Three-index inequalities that P, Q and G leave violated

Example 1: formyl chloride with its C–H bond stretched to 1.50 Å, in 6-31G

Formyl chloride (CHClO, SMILES O=CCl), with its C–H bond stretched from 1.10 to 1.50 Å. Its nuclei are fixed at these points, in Å:
O −0.346 −1.559 0
C 0.411 −0.654 0
Cl −0.094 1.009 0
H 1.908 −0.749 0
We keep 18 electrons in 26 localized RHF/6-31G orbitals, and freeze 14 core electrons. Filled in Hartree–Fock: 1 = sp(O), 2 = p(O), 3 = σ(O–C), 4 = πz(O–C), 5 = σ(C–Cl), 6 = σ(C–H), 7 = s(Cl), 8 = pz(Cl), 9 = p(Cl). Empty: 10 = σ*(O–C), 11 = πz*(O–C), 12 = σ*(C–Cl), 13 = σ*(C–H). Outer (empty, and beyond the valence shells): 14–17 = s, px, py, pz on O; 18–21 = s, px, py, pz on C; 22–25 = s, px, py, pz on Cl; 26 = s on H.

H is the Hamiltonian in these orbitals, defined by its integrals rounded to doubles, and E₀ is its lowest singlet energy, in this finite basis and not the continuum. Energies are in millihartree, measured from the Hartree–Fock energy, rounded to −572.63080 hartree. Hartree–Fock means the solution that our iterations reach, which need not be the lowest. Bounds are proved, rounding errors included, and other numbers are only computed. The bounds are rounded outwards, and the windows between them come from the printed numbers. A solve can stop short of its optimum, usually by under 0.1 millihartree, so two solves of the same program can differ slightly.

A lower bound L comes from a semidefinite program that writes H − L as a sum of squares, plus terms that vanish at this electron number and spin. The P, Q and G conditions supply the squares O†O in which O is a sum of terms a_p a_q (P), of terms a†_p a†_q (Q), or of terms a†_p a_q and a constant (G). The T2′ condition supplies (C + u)†(C + u) + (C + v)(C + v)†, whose three-body parts cancel. Here C is a sum of cubic terms a†_p a_q a_r, and u and v are sums of single annihilators. The T1 condition supplies C†C + CC† with C a sum of terms a_p a_q a_r. For a singlet, T1 and T2′ each split by the spin of C, into a doublet and a quartet part. The quartet part of T2′ has no u or v, so it is plain T2. The dual program minimizes the energy over one- and two-electron density matrices that give the vanishing terms a zero mean and no allowed square a negative one. No real state need have these relaxed density matrices. A square's mean is a quadratic form in its coefficients, so each condition says that this form's matrix has no negative eigenvalue. To write it, we normal-order the terms with respect to Hartree–Fock, and count distinct products of spin-orbital operators as orthonormal.

An upper bound comes from a trial state, for which we try two or more choices of orbitals and starting point, suggested by a rough solve with the whole T2′ doublet, and keep the most promising. Apart from the bound, we compute the state's second-order perturbation correction, from a random sample of its terms if there are too many to sum.

A selected-CI trial state of about 500,000 determinants in localized orbitals gives E₀ ≤ −293.3, and second-order perturbation theory would lower its energy by 4.8. P, Q and G give E₀ ≥ −380.9, so the window between the bounds is 87.6 wide.

We show by hand that no state has the relaxed density matrices of P, Q and G. Any C that is cubic in creators and annihilators has {C†, C} = C†C + CC† ≥ 0, and this anticommutator is at most a two-electron operator. To find short C that violate it, we take the terms that weigh most in the lowest eigenvectors of the T1 and T2 matrices, up to 900 for each spin and symmetry, and run a beam search over sums of up to four of them. Here are a few, picked for both violation and variety, with their coefficients rounded to integers. Spin orbitals are written as an orbital's number and a spin, n is a†a, and means are in thousandths. Everything is real, so ⟨{B†, A}⟩ = ⟨{A†, B}⟩.

Inequality 1 is of type T1, on 8 = pz(Cl), 11 = πz*(O–C) and 25 = outer pz(Cl).
Let C = a25↑ a11↑ a8↑.
{C†, C} = 1 − n8↑ − n11↑ − n25↑ + n8↑ n11↑ + n8↑ n25↑ + n11↑ n25↑
operator | trial state | relaxed
n8↑ | 990.42 | 980.67
n11↑ | 40.07 | 58.74
n25↑ | 4.54 | 6.84
n8↑ n11↑ | 35.69 | 42.78
n8↑ n25↑ | 0.45 | 0.28
n11↑ n25↑ | 0.16 | 2.14
At the relaxed density matrices:
⟨{C†, C}⟩ = 1000 − 980.67 − 58.74 − 6.84 + 42.78 + 0.28 + 2.14 = −1.05
That is negative, where the trial state gives 1.27. Imposing T1 on this triple of orbitals, with every choice of spins, raises the lower bound by less than 0.01.

Inequality 2 is of type T2, on 2 = p(O), 4 = πz(O–C), 6 = σ(C–H), 11 = πz*(O–C) and 13 = σ*(C–H).
Let A = a†4↓ a13↑ a6↑ and B = a†11↓ a6↑ a2↑.
{A†, A} = n4↓ + n6↑ n13↑ − n4↓ n6↑ − n4↓ n13↑
{B†, B} = n11↓ + n2↑ n6↑ − n2↑ n11↓ − n6↑ n11↓
{A†, B} = a†13↑ a†11↓ a4↓ a2↑
operator | trial state | relaxed
n4↓ | 960.87 | 952.67
n6↑ n13↑ | 10.24 | 10.27
n4↓ n6↑ | 931.73 | 925.13
n4↓ n13↑ | 33.64 | 36.24
a†13↑ a†11↓ a4↓ a2↑ | 28.50 | 50.72
n11↓ | 40.07 | 58.74
n2↑ n6↑ | 948.32 | 929.82
n2↑ n11↓ | 36.05 | 45.88
n6↑ n11↓ | 37.13 | 39.36
At the relaxed density matrices:
⟨{A†, A}⟩ = 952.67 + 10.27 − 925.13 − 36.24 = 1.57
⟨{B†, B}⟩ = 58.74 + 929.82 − 45.88 − 39.36 = 903.32
⟨{A†, B}⟩ = 50.72
Take C = 15A − B. Then ⟨{C†, C}⟩ = 225·1.57 + 903.32 − 30·50.72 = −265.03.
That is negative, where the trial state gives 1351.71. Imposing T2′ on these triples of orbitals, with every choice of spins and any u and v, raises the lower bound by less than 0.01.

Inequality 3 is of type T1, on 2 = p(O), 4 = πz(O–C), 6 = σ(C–H), 11 = πz*(O–C) and 13 = σ*(C–H).
Let A = a13↑ a6↑ a11↓ and B = a6↑ a2↑ a4↓.
{A†, A} = 1 − n6↑ − n13↑ − n11↓ + n6↑ n13↑ + n6↑ n11↓ + n11↓ n13↑
{B†, B} = 1 − n2↑ − n6↑ − n4↓ + n2↑ n6↑ + n2↑ n4↓ + n4↓ n6↑
{A†, B} = −a†13↑ a†11↓ a4↓ a2↑
operator | trial state | relaxed
n6↑ | 967.61 | 957.55
n13↑ | 37.06 | 48.77
n11↓ | 40.07 | 58.74
n6↑ n13↑ | 10.24 | 10.27
n6↑ n11↓ | 37.13 | 39.36
n11↓ n13↑ | 4.00 | 17.12
a†13↑ a†11↓ a4↓ a2↑ | 28.50 | 50.72
n2↑ | 980.11 | 961.25
n4↓ | 960.87 | 952.67
n2↑ n6↑ | 948.32 | 929.82
n2↑ n4↓ | 945.45 | 924.16
n4↓ n6↑ | 931.73 | 925.13
At the relaxed density matrices:
⟨{A†, A}⟩ = 1000 − 957.55 − 48.77 − 58.74 + 10.27 + 39.36 + 17.12 = 1.69
⟨{B†, B}⟩ = 1000 − 961.25 − 957.55 − 952.67 + 929.82 + 924.16 + 925.13 = 907.64
⟨{A†, B}⟩ = −50.72
Take C = 15A + B. Then ⟨{C†, C}⟩ = 225·1.69 + 907.64 − 30·50.72 = −233.71.
That is negative, where the trial state gives 1553.66. Imposing T1 on these triples of orbitals, with every choice of spins, raises the lower bound by 0.01.

Inequality 4 is of type T2, on 4 = πz(O–C), 6 = σ(C–H), 11 = πz*(O–C) and 13 = σ*(C–H).
Let A = a†4↑ a13↑ a6↑, B = a†4↓ a13↓ a6↑ and D = a†11↓ a6↓ a6↑.
{A†, A} = n4↑ − n4↑ n6↑ − n4↑ n13↑ + n6↑ n13↑
{B†, B} = n4↓ − n4↓ n6↑ + n6↑ n13↓ − n4↓ n13↓
{D†, D} = n11↓ + n6↑ n6↓ − n6↑ n11↓ − n6↓ n11↓
{A†, B} = a†13↑ a†4↓ a13↓ a4↑
{A†, D} = a†13↑ a†11↓ a6↓ a4↑
{B†, D} = −a†11↓ a†13↓ a6↓ a4↓
operator | trial state | relaxed
n4↑ | 960.87 | 952.67
n4↑ n6↑ | 930.16 | 923.47
n4↑ n13↑ | 34.05 | 38.06
n6↑ n13↑ | 10.24 | 10.27
a†13↑ a†4↓ a13↓ a4↑ | −0.41 | −1.81
a†13↑ a†11↓ a6↓ a4↑ | 24.96 | 42.79
n4↓ | 960.87 | 952.67
n4↓ n6↑ | 931.73 | 925.13
n6↑ n13↓ | 12.20 | 11.73
n4↓ n13↓ | 34.05 | 38.06
a†11↓ a†13↓ a6↓ a4↓ | 0.68 | −4.37
n11↓ | 40.07 | 58.74
n6↑ n6↓ | 958.78 | 951.87
n6↑ n11↓ | 37.13 | 39.36
n6↓ n11↓ | 36.85 | 39.88
At the relaxed density matrices:
⟨{A†, A}⟩ = 952.67 − 923.47 − 38.06 + 10.27 = 1.41
⟨{B†, B}⟩ = 952.67 − 925.13 + 11.73 − 38.06 = 1.21
⟨{D†, D}⟩ = 58.74 + 951.87 − 39.36 − 39.88 = 931.37
⟨{A†, B}⟩ = −1.81
⟨{A†, D}⟩ = 42.79
⟨{B†, D}⟩ = 4.37
Take C = 15A + 10B − D. Then ⟨{C†, C}⟩ = 225·1.41 + 100·1.21 + 931.37 − 300·1.81 − 30·42.79 − 20·4.37 = −544.48.
That is negative, where the trial state gives 2348.17. Imposing T2′ on these triples of orbitals, with every choice of spins and any u and v, raises the lower bound by 0.02.

Inequality 5 is of type T1, on 3 = σ(O–C), 6 = σ(C–H), 10 = σ*(O–C), 12 = σ*(C–Cl) and 13 = σ*(C–H).
Let A = a13↑ a10↑ a6↑, B = a13↑ a10↑ a3↑ and D = a12↑ a10↑ a6↑.
{A†, A} = 1 − n6↑ − n10↑ − n13↑ + n6↑ n10↑ + n6↑ n13↑ + n10↑ n13↑
{B†, B} = 1 − n3↑ − n10↑ − n13↑ + n3↑ n10↑ + n3↑ n13↑ + n10↑ n13↑
{D†, D} = 1 − n6↑ − n10↑ − n12↑ + n6↑ n10↑ + n6↑ n12↑ + n10↑ n12↑
{A†, B} = −a†6↑ a3↑ + n10↑ a†6↑ a3↑ + n13↑ a†6↑ a3↑
{A†, D} = −a†13↑ a12↑ + n6↑ a†13↑ a12↑ + n10↑ a†13↑ a12↑
{B†, D} = a†3↑ a†13↑ a12↑ a6↑
operator | trial state | relaxed
n6↑ | 967.61 | 957.55
n10↑ | 11.97 | 17.17
n13↑ | 37.06 | 48.77
n6↑ n10↑ | 10.74 | 8.33
n6↑ n13↑ | 10.24 | 10.27
n10↑ n13↑ | 0.67 | 5.46
a†6↑ a3↑ | 2.38 | 1.91
n10↑ a†6↑ a3↑ | 1.38 | 1.76
n13↑ a†6↑ a3↑ | 1.58 | 2.35
a†13↑ a12↑ | 1.64 | 4.22
n6↑ a†13↑ a12↑ | −0.81 | 0.36
n10↑ a†13↑ a12↑ | −0.17 | −0.29
n3↑ | 989.12 | 986.50
n3↑ n10↑ | 4.17 | 5.52
n3↑ n13↑ | 36.08 | 44.22
a†3↑ a†13↑ a12↑ a6↑ | 0.40 | 1.80
n12↑ | 23.78 | 34.32
n6↑ n12↑ | 21.79 | 22.11
n10↑ n12↑ | 0.75 | 5.77
At the relaxed density matrices:
⟨{A†, A}⟩ = 1000 − 957.55 − 17.17 − 48.77 + 8.33 + 10.27 + 5.46 = 0.57
⟨{B†, B}⟩ = 1000 − 986.50 − 17.17 − 48.77 + 5.52 + 44.22 + 5.46 = 2.76
⟨{D†, D}⟩ = 1000 − 957.55 − 17.17 − 34.32 + 8.33 + 22.11 + 5.77 = 27.17
⟨{A†, B}⟩ = −1.91 + 1.76 + 2.35 = 2.20
⟨{A†, D}⟩ = −4.22 + 0.36 − 0.29 = −4.15
⟨{B†, D}⟩ = 1.80
Take C = 4A − 2B + D. Then ⟨{C†, C}⟩ = 16·0.57 + 4·2.76 + 27.17 − 16·2.20 − 8·4.15 − 4·1.80 = −28.27.
That is negative, where the trial state gives 89.32. Imposing T1 on these triples of orbitals, with every choice of spins, raises the lower bound by 0.03.

Inequality 6 is of type T1, on 2 = p(O), 5 = σ(C–Cl), 6 = σ(C–H), 12 = σ*(C–Cl) and 13 = σ*(C–H).
Let A = a13↑ a6↑ a2↑, B = a12↑ a5↑ a2↑, D = a12↑ a6↑ a2↑ and F = a13↑ a5↑ a2↑.
{A†, A} = 1 − n2↑ − n6↑ − n13↑ + n2↑ n6↑ + n2↑ n13↑ + n6↑ n13↑
{B†, B} = 1 − n2↑ − n5↑ − n12↑ + n2↑ n5↑ + n2↑ n12↑ + n5↑ n12↑
{D†, D} = 1 − n2↑ − n6↑ − n12↑ + n2↑ n6↑ + n2↑ n12↑ + n6↑ n12↑
{F†, F} = 1 − n2↑ − n5↑ − n13↑ + n2↑ n5↑ + n2↑ n13↑ + n5↑ n13↑
{A†, B} = a†6↑ a†13↑ a12↑ a5↑
{A†, D} = −a†13↑ a12↑ + n2↑ a†13↑ a12↑ + n6↑ a†13↑ a12↑
{A†, F} = −a†6↑ a5↑ + n2↑ a†6↑ a5↑ + n13↑ a†6↑ a5↑
{B†, D} = −a†5↑ a6↑ + n2↑ a†5↑ a6↑ + n12↑ a†5↑ a6↑
{B†, F} = −a†12↑ a13↑ + n2↑ a†12↑ a13↑ + n5↑ a†12↑ a13↑
{D†, F} = a†6↑ a†12↑ a13↑ a5↑
operator | trial state | relaxed
n2↑ | 980.1 | 961.2
n6↑ | 967.6 | 957.5
n13↑ | 37.1 | 48.8
n2↑ n6↑ | 948.3 | 929.8
n2↑ n13↑ | 30.9 | 32.1
n6↑ n13↑ | 10.2 | 10.3
a†6↑ a†13↑ a12↑ a5↑ | 0.7 | 1.0
a†13↑ a12↑ | 1.6 | 4.2
n2↑ a†13↑ a12↑ | 5.7 | 11.5
n6↑ a†13↑ a12↑ | −0.8 | 0.4
a†6↑ a5↑ | 5.3 | 7.4
n2↑ a†6↑ a5↑ | 5.3 | 7.9
n13↑ a†6↑ a5↑ | 5.3 | 7.5
n5↑ | 981.9 | 973.7
n12↑ | 23.8 | 34.3
n2↑ n5↑ | 962.3 | 942.8
n2↑ n12↑ | 16.6 | 16.2
n5↑ n12↑ | 11.3 | 12.3
a†5↑ a6↑ | 5.3 | 7.4
n2↑ a†5↑ a6↑ | 5.3 | 7.9
n12↑ a†5↑ a6↑ | 0.6 | 2.3
a†12↑ a13↑ | 1.6 | 4.2
n2↑ a†12↑ a13↑ | 5.7 | 11.5
n5↑ a†12↑ a13↑ | −0.6 | 0.9
n6↑ n12↑ | 21.8 | 22.1
a†6↑ a†12↑ a13↑ a5↑ | −4.3 | −5.7
n5↑ n13↑ | 33.7 | 37.7
At the relaxed density matrices:
⟨{A†, A}⟩ = 1000 − 961.2 − 957.5 − 48.8 + 929.8 + 32.1 + 10.3 = 4.7
⟨{B†, B}⟩ = 1000 − 961.2 − 973.7 − 34.3 + 942.8 + 16.2 + 12.3 = 2.1
⟨{D†, D}⟩ = 1000 − 961.2 − 957.5 − 34.3 + 929.8 + 16.2 + 22.1 = 15.1
⟨{F†, F}⟩ = 1000 − 961.2 − 973.7 − 48.8 + 942.8 + 32.1 + 37.7 = 28.9
⟨{A†, B}⟩ = 1.0
⟨{A†, D}⟩ = −4.2 + 11.5 + 0.4 = 7.7
⟨{A†, F}⟩ = −7.4 + 7.9 + 7.5 = 8.0
⟨{B†, D}⟩ = −7.4 + 7.9 + 2.3 = 2.8
⟨{B†, F}⟩ = −4.2 + 11.5 + 0.9 = 8.2
⟨{D†, F}⟩ = −5.7
Take C = 2A + 2B − D − F. Then ⟨{C†, C}⟩ = 4·4.7 + 4·2.1 + 15.1 + 28.9 + 8·1.0 − 4·7.7 − 4·8.0 − 4·2.8 − 4·8.2 − 2·5.7 = −39.0.
That is negative, where the trial state gives 25.2. Imposing T1 on these triples of orbitals, with every choice of spins, raises the lower bound by 0.10.

Now we try longer operators. For each condition below we find the lowest eigenvector of its whole matrix at the relaxed density matrices of P, Q and G. We rank its cubic terms by their squared coefficient times their diagonal element's height above that eigenvalue. We take the highest, with every choice of spins on the same orbitals, and impose the condition on those alone, with any u and v for T2′. The eigenvalues are those of that smaller matrix, in thousandths. A negative eigenvalue is a violation, and any above −0.05 is shown as 0.

T2′ doublet:
cubic terms | lowest eigenvalue | fifth | E₀ ≥ | gain
15 | −3.9 | 0 | −380.7 | 0.2
47 | −18.6 | 0 | −378.7 | 2.2
160 | −28.6 | −1.1 | −376.0 | 4.9
488 | −35.3 | −7.4 | −370.8 | 10.1
1471 | −40.5 | −17.6 | −356.1 | 24.8
4124 | −42.9 | −25.1 | −328.4 | 52.5
17576 (all) | −43.4 | −32.8 | −301.0 | 79.9

Example 2: cyclopropenone with its C4–H6 bond stretched to 1.20 Å, in the valence orbitals of 6-31G

The definitions and methods carry over from above, with every symbol now referring to this example.

Cyclopropenone (C₃H₂O, SMILES O=C1C=C1, with its heavy atoms numbered from the left), with its C4–H6 bond stretched from 1.07 to 1.20 Å. Its nuclei are fixed at these points, in Å:
O 0.015 1.527 0
C2 0 0.338 0
C3 −0.69 −0.916 0
C4 0.659 −0.932 0
H5 −1.569 −1.521 0
H6 1.631 −1.636 0
We keep 20 electrons in 18 localized RHF/6-31G valence orbitals, freeze 8 core electrons and leave out everything beyond the span of the intrinsic atomic orbitals (built on a minimal ANO-RCC basis). Filled in Hartree–Fock: 1 = sp(O), 2 = p(O), 3 = σ(O–C2), 4 = πz(O–C2), 5 = σ(C2–C3), 6 = πz(C2–C3–C4), 7 = σ(C2–C4), 8 = σ(C3–C4), 9 = σ(C3–H5), 10 = σ(C4–H6). Empty: 11 = σ*(O–C2), 12 = πz*(O–C2), 13 = σ*(C2–C3), 14 = σ*(C2–C4), 15 = πz*(C3–C4), 16 = σ*(C3–C4), 17 = σ*(C3–H5), 18 = σ*(C4–H6).

Energies are in millihartree, measured from the Hartree–Fock energy, rounded to −189.41822 hartree.

A selected-CI trial state of about 2 million determinants in localized orbitals gives E₀ ≤ −254.2, and second-order perturbation theory would lower its energy by 0.21. P, Q and G give E₀ ≥ −347.6, so the window between the bounds is 93.4 wide.

Inequality 1 is of type T1, on 4 = πz(O–C2), 6 = πz(C2–C3–C4) and 12 = πz*(O–C2).
Let C = a12↑ a6↑ a4↑.
{C†, C} = 1 − n4↑ − n6↑ − n12↑ + n4↑ n6↑ + n4↑ n12↑ + n6↑ n12↑
operator | trial state | relaxed
n4↑ | 971.4 | 961.6
n6↑ | 962.5 | 953.3
n12↑ | 33.0 | 44.7
n4↑ n6↑ | 934.9 | 930.3
n4↑ n12↑ | 8.1 | 10.0
n6↑ n12↑ | 26.7 | 14.1
At the relaxed density matrices:
⟨{C†, C}⟩ = 1000 − 961.6 − 953.3 − 44.7 + 930.3 + 10.0 + 14.1 = −5.2
That is negative, where the trial state gives 2.8. Imposing T1 on this triple of orbitals, with every choice of spins, raises the lower bound by 0.09.

Inequality 2 is of type T2, on 4 = πz(O–C2), 12 = πz*(O–C2) and 15 = πz*(C3–C4).
Let C = a†15↓ a12↑ a4↑.
{C†, C} = n15↓ + n4↑ n12↑ − n4↑ n15↓ − n12↑ n15↓
operator | trial state | relaxed
n15↓ | 36.4 | 61.5
n4↑ n12↑ | 8.1 | 10.0
n4↑ n15↓ | 33.4 | 49.3
n12↑ n15↓ | 1.5 | 25.3
At the relaxed density matrices:
⟨{C†, C}⟩ = 61.5 + 10.0 − 49.3 − 25.3 = −3.1
That is negative, where the trial state gives 9.6. Imposing T2′ on this triple of orbitals, with every choice of spins and any u and v, raises the lower bound by 0.02.

Inequality 3 is of type T1, on 4 = πz(O–C2), 6 = πz(C2–C3–C4) and 12 = πz*(O–C2).
Let A = a12↑ a6↑ a4↓ and B = a6↑ a4↑ a12↓.
{A†, A} = 1 − n6↑ − n12↑ − n4↓ + n6↑ n12↑ + n4↓ n6↑ + n4↓ n12↑
{B†, B} = 1 − n4↑ − n6↑ − n12↓ + n4↑ n6↑ + n4↑ n12↓ + n6↑ n12↓
{A†, B} = −a†12↑ a†4↓ a12↓ a4↑
operator | trial state | relaxed
n6↑ | 962.5 | 953.3
n12↑ | 33.0 | 44.7
n4↓ | 971.4 | 961.6
n6↑ n12↑ | 26.7 | 14.1
n4↓ n6↑ | 936.7 | 927.8
n4↓ n12↑ | 17.6 | 21.3
a†12↑ a†4↓ a12↓ a4↑ | 9.4 | 11.3
n4↑ | 971.4 | 961.6
n12↓ | 33.0 | 44.7
n4↑ n6↑ | 934.9 | 930.3
n4↑ n12↓ | 17.6 | 21.3
n6↑ n12↓ | 30.4 | 21.7
At the relaxed density matrices:
⟨{A†, A}⟩ = 1000 − 953.3 − 44.7 − 961.6 + 14.1 + 927.8 + 21.3 = 3.6
⟨{B†, B}⟩ = 1000 − 961.6 − 953.3 − 44.7 + 930.3 + 21.3 + 21.7 = 13.7
⟨{A†, B}⟩ = −11.3
Take C = 2A + B. Then ⟨{C†, C}⟩ = 4·3.6 + 13.7 − 4·11.3 = −17.1.
That is negative, where the trial state gives 34.8. Imposing T1 on these triples of orbitals, with every choice of spins, raises the lower bound by 0.09.

Inequality 4 is of type T2, on 6 = πz(C2–C3–C4), 10 = σ(C4–H6), 15 = πz*(C3–C4) and 18 = σ*(C4–H6).
Let A = a†6↑ a18↑ a10↑ and B = a†15↓ a18↓ a18↑.
{A†, A} = n6↑ − n6↑ n10↑ − n6↑ n18↑ + n10↑ n18↑
{B†, B} = n15↓ − n15↓ n18↑ + n18↑ n18↓ − n15↓ n18↓
{A†, B} = −a†10↑ a†15↓ a18↓ a6↑
operator | trial state | relaxed
n6↑ | 962.51 | 953.31
n6↑ n10↑ | 947.98 | 940.83
n6↑ n18↑ | 14.69 | 15.61
n10↑ n18↑ | 3.47 | 2.88
a†10↑ a†15↓ a18↓ a6↑ | 5.49 | 9.28
n15↓ | 36.42 | 61.47
n15↓ n18↑ | 2.06 | 11.15
n18↑ n18↓ | 11.61 | 18.78
n15↓ n18↓ | 0.73 | 8.55
At the relaxed density matrices:
⟨{A†, A}⟩ = 953.31 − 940.83 − 15.61 + 2.88 = −0.25
⟨{B†, B}⟩ = 61.47 − 11.15 + 18.78 − 8.55 = 60.55
⟨{A†, B}⟩ = −9.28
Take C = 5A + B. Then ⟨{C†, C}⟩ = −25·0.25 + 60.55 − 10·9.28 = −38.50.
That is negative, where the trial state gives 73.09. Imposing T2′ on these triples of orbitals, with every choice of spins and any u and v, raises the lower bound by 0.05.

Inequality 5 is of type T1, on 6 = πz(C2–C3–C4), 7 = σ(C2–C4), 10 = σ(C4–H6), 15 = πz*(C3–C4), 16 = σ*(C3–C4) and 18 = σ*(C4–H6).
Let A = a18↑ a15↑ a10↓, B = a18↑ a6↑ a16↓ and D = a18↑ a15↑ a7↓.
{A†, A} = 1 − n15↑ − n18↑ − n10↓ + n15↑ n18↑ + n10↓ n15↑ + n10↓ n18↑
{B†, B} = 1 − n6↑ − n18↑ − n16↓ + n6↑ n18↑ + n6↑ n16↓ + n16↓ n18↑
{D†, D} = 1 − n15↑ − n18↑ − n7↓ + n15↑ n18↑ + n7↓ n15↑ + n7↓ n18↑
{A†, B} = a†15↑ a†10↓ a16↓ a6↑
{A†, D} = −a†10↓ a7↓ + n15↑ a†10↓ a7↓ + n18↑ a†10↓ a7↓
{B†, D} = a†6↑ a†16↓ a7↓ a15↑
operator | trial state | relaxed
n15↑ | 36.42 | 61.47
n18↑ | 16.10 | 23.04
n10↓ | 984.70 | 978.39
n15↑ n18↑ | 0.73 | 8.55
n10↓ n15↑ | 34.70 | 49.00
n10↓ n18↑ | 4.25 | 3.20
a†15↑ a†10↓ a16↓ a6↑ | −2.33 | −5.57
a†10↓ a7↓ | 0.69 | −0.44
n15↑ a†10↓ a7↓ | −0.69 | −2.26
n18↑ a†10↓ a7↓ | 0.85 | 0.31
n6↑ | 962.51 | 953.31
n16↓ | 12.98 | 17.81
n6↑ n18↑ | 14.69 | 15.61
n6↑ n16↓ | 9.30 | 8.61
n16↓ n18↑ | 0.87 | 7.20
a†6↑ a†16↓ a7↓ a15↑ | −1.27 | −2.78
n7↓ | 984.57 | 976.09
n7↓ n15↑ | 34.22 | 47.87
n7↓ n18↑ | 15.07 | 15.88
At the relaxed density matrices:
⟨{A†, A}⟩ = 1000 − 61.47 − 23.04 − 978.39 + 8.55 + 49.00 + 3.20 = −2.15
⟨{B†, B}⟩ = 1000 − 953.31 − 23.04 − 17.81 + 15.61 + 8.61 + 7.20 = 37.26
⟨{D†, D}⟩ = 1000 − 61.47 − 23.04 − 976.09 + 8.55 + 47.87 + 15.88 = 11.70
⟨{A†, B}⟩ = −5.57
⟨{A†, D}⟩ = 0.44 − 2.26 + 0.31 = −1.51
⟨{B†, D}⟩ = −2.78
Take C = 5A + B + D. Then ⟨{C†, C}⟩ = −25·2.15 + 37.26 + 11.70 − 10·5.57 − 10·1.51 − 2·2.78 = −81.15.
That is negative, where the trial state gives 76.56. Imposing T1 on these triples of orbitals, with every choice of spins, raises the lower bound by 0.14.

Inequality 6 is of type T2, on 4 = πz(O–C2), 6 = πz(C2–C3–C4), 12 = πz*(O–C2) and 15 = πz*(C3–C4).
Let A = a†15↑ a12↑ a4↑, B = a†15↓ a4↓ a12↑, D = a†15↓ a12↓ a4↑ and F = a†6↓ a15↓ a12↑.
{A†, A} = n15↑ + n4↑ n12↑ − n4↑ n15↑ − n12↑ n15↑
{B†, B} = n15↓ + n4↓ n12↑ − n12↑ n15↓ − n4↓ n15↓
{D†, D} = n15↓ + n4↑ n12↓ − n4↑ n15↓ − n12↓ n15↓
{F†, F} = n6↓ − n6↓ n12↑ + n12↑ n15↓ − n6↓ n15↓
{A†, B} = −a†4↑ a†15↓ a4↓ a15↑
{A†, D} = a†12↑ a†15↓ a12↓ a15↑
{A†, F} = −a†4↑ a†6↓ a15↓ a15↑
{B†, D} = a†12↑ a†4↓ a12↓ a4↑
{B†, F} = 0
{D†, F} = 0
operator | trial state | relaxed
n15↑ | 36.42 | 61.47
n4↑ n12↑ | 8.14 | 10.02
n4↑ n15↑ | 33.15 | 41.18
n12↑ n15↑ | 1.16 | 26.68
a†4↑ a†15↓ a4↓ a15↑ | 0.27 | 8.12
a†12↑ a†15↓ a12↓ a15↑ | 0.34 | −1.36
a†4↑ a†6↓ a15↓ a15↑ | 37.39 | 45.54
n15↓ | 36.42 | 61.47
n4↓ n12↑ | 17.58 | 21.30
n12↑ n15↓ | 1.50 | 25.31
n4↓ n15↓ | 33.15 | 41.18
a†12↑ a†4↓ a12↓ a4↑ | 9.44 | 11.28
n4↑ n12↓ | 17.58 | 21.30
n4↑ n15↓ | 33.42 | 49.30
n12↓ n15↓ | 1.16 | 26.68
n6↓ | 962.51 | 953.31
n6↓ n12↑ | 30.35 | 21.66
n6↓ n15↓ | 7.09 | 18.32
At the relaxed density matrices:
⟨{A†, A}⟩ = 61.47 + 10.02 − 41.18 − 26.68 = 3.63
⟨{B†, B}⟩ = 61.47 + 21.30 − 25.31 − 41.18 = 16.28
⟨{D†, D}⟩ = 61.47 + 21.30 − 49.30 − 26.68 = 6.79
⟨{F†, F}⟩ = 953.31 − 21.66 + 25.31 − 18.32 = 938.64
⟨{A†, B}⟩ = −8.12
⟨{A†, D}⟩ = −1.36
⟨{A†, F}⟩ = −45.54
⟨{B†, D}⟩ = 11.28
Take C = 15A + 12B − 10D + F. Then ⟨{C†, C}⟩ = 225·3.63 + 144·16.28 + 100·6.79 + 938.64 − 360·8.12 + 300·1.36 − 30·45.54 − 240·11.28 = −1809.89.
That is negative, where the trial state gives 4374.72. Imposing T2′ on these triples of orbitals, with every choice of spins and any u and v, raises the lower bound by 0.06.

Now we try longer operators.

T1 doublet:
cubic terms | lowest eigenvalue | fifth | E₀ ≥ | gain
15 | −12.4 | 0 | −347.2 | 0.4
47 | −16.9 | −2.5 | −346.2 | 1.4
142 | −20.6 | −7.0 | −342.7 | 4.9
400 | −23.1 | −11.7 | −335.1 | 12.5
1938 (all) | −23.4 | −17.1 | −307.0 | 40.6

T1 quartet:
cubic terms | lowest eigenvalue | fifth | E₀ ≥ | gain
10 | −6.4 | 0 | −347.2 | 0.4
30 | −8.0 | 0 | −346.8 | 0.8
100 | −8.9 | −1.7 | −345.9 | 1.7
816 (all) | −9.3 | −7.2 | −332.3 | 15.3

T2 quartet:
cubic terms | lowest eigenvalue | fifth | E₀ ≥ | gain
10 | −9.4 | 0 | −347.4 | 0.2
30 | −11.3 | 0 | −347.3 | 0.3
100 | −15.1 | −0.4 | −346.6 | 1.0
300 | −18.2 | −6.0 | −344.3 | 3.3
2754 (all) | −19.3 | −14.8 | −307.5 | 40.1

T2′ doublet:
cubic terms | lowest eigenvalue | fifth | E₀ ≥ | gain
17 | −10.3 | 0 | −347.3 | 0.3
43 | −20.8 | 0 | −346.2 | 1.4
161 | −38.2 | −5.0 | −342.9 | 4.7
462 | −48.0 | −15.8 | −334.1 | 13.5
1395 | −52.4 | −31.1 | −311.9 | 35.7
5832 (all) | −52.8 | −43.8 | −257.7 | 89.9